Ground state of 7 particles with the Coulomb repulsion 1/r on a prolate spheroid

7 identical classical particles lie on the spheroid ρ² + (z/1.5)² = 1 (ρ is the distance from the z axis). Each of the 21 pairs adds v = 1/r, with r the straight-line distance. Enclose the lowest energy E₀ over all configurations.

Bounds are rounded outwards (lower ones down, upper ones up). Gaps come from the printed bounds.

The tangent in r² at r = 2.29 gives v ≥ 0.65502 − 0.041636r² (rounded outwards). All points lie in a ball of squared radius 2.25, so Σ_pairs r² ≤ 110.25, and E₀ ≥ 9.16. A regular 7-gon at ρ = 1 has the distances 0.868, 1.564, 1.95. Unrounded, they give v = 1.152, 0.6395, 0.5129, so E₀ ≤ 16.14.

The best of 600 numerical descents (point group Cs), with its particles grouped by place on the meridian, and with distances and energies from the unrounded positions:
particles | ρ | z | azimuths φ (°) | nearest r | Σv within
1 | 0.041 | 1.499 | 260 | 1.296 | 0
2 | 0.918 | 0.593 | 0 159 | 1.296 | 0.553
1 | 0.998 | 0.084 | 260 | 1.559 | 0
1 | 0.967 | −0.381 | 80 | 1.477 | 0
2 | 0.584 | −1.218 | 180 339 | 1.148 | 0.871
Pairs between rows add 1.544 (1 with 2), 0.585 (1 with 3), 0.469 (1 with 4), 0.720 (1 with 5), 1.283 (2 with 3), 1.289 (2 with 4), 1.925 (2 with 5), 0.495 (3 with 4), 1.191 (3 with 5), 1.354 (4 with 5). The total, verified and rounded up, gives E₀ ≤ 12.279.

Let K(x, x′) = Σ_m K_m(s, s′) cos m(φ − φ′), s being the place on the meridian. If each K_m is a positive semidefinite form in a few functions of s, then Σ_ij K, with i = j included, is a sum of squares. Subtracting it and sharing the one-body terms among the pairs gives E₀ ≥ 21 min [v − 2K(x, x′) + W(x) + W(x′)] with W = −K(x, x)/6. With functions adapted to the trial configuration above, a semidefinite program picks K at sampled positions, and the minimum is then bounded rigorously on small cells that cover all positions. Its dual, the relaxed optimum, is a pair distribution that no configuration need have. The table gives its (uncertified) particle count and mean z in zones cut midway between the rows above. Gaps are relative to 7a|v′(a)| = 5.38, with a = 1.30 the median nearest distance.
functions for m = 0, 1, … | relaxed optimum | lower bound | gap | seconds
3 1 | 0.94 at 1.26, 2.59 at 0.91, 0.01 at 0.17, 0.87 at −0.68, 2.59 at −1.14 | 11.361 | 17% | 3.9
4 2 1 | 1.69 at 1.5, 0.27 at 0.57, 2.09 at 0.13, 1.19 at −0.37, 1.76 at −1.49 | 11.844 | 8.1% | 4.1
6 4 3 1 | 1.04 at 1.47, 1.96 at 0.67, 0.78 at 0.02, 2.13 at −0.58, 1.09 at −1.47 | 12.227 | 0.97% | 4.5
8 6 5 3 2 1 | 0.96 at 1.43, 1.61 at 0.77, 1.19 at 0.15, 1.73 at −0.5, 1.51 at −1.28 | 12.257 | 0.41% | 4.5
11 9 8 6 5 4 2 1 | 1.08 at 1.4, 1.57 at 0.75, 1.58 at 0.02, 1.06 at −0.59, 1.71 at −1.22 | 12.263 | 0.30% | 5.2

Of the best kernel's gap of 0.016 (with shares from unrounded values), 34% is the trial's Σ_ij K, led by m = 1 (13%), m = 0 (8%), m = 5 (4%) and m = 3 (4%). Passing from sampled positions to whole cells loses 6%, and the rest is pairs above the minimum.

The number n of particles with |z| < 1.5 cos(7π/32) ≈ 1.16 is 4 in the trial and 4.83 in the best kernel's relaxed optimum. Adding up the table's zones by their means would give 4.21, but the cut runs through a zone. Once n is fixed, pairs with two, one or no particles there can have separate minima. For n = 4 a new kernel gives 6 × 0.5834251 + 12 × 0.5841847 + 3 × 0.5847478 ≥ 12.265. One more kernel is made for n = 0 to 3 together and one for n = 5 to 7 together (18 s in all), and each n takes the best bound from any kernel, the earlier ones included:
n | E, at least
0 to 1 | 12.373
2 | 12.332
3 | 12.284
4 | 12.265
5 | 12.263
6 to 7 | 12.264
Bounds above 12.279 rule out all but n = 4 to 7 for a ground state. In all, 12.263 ≤ E₀ ≤ 12.279, a gap of 0.30% against the tangent's 58%.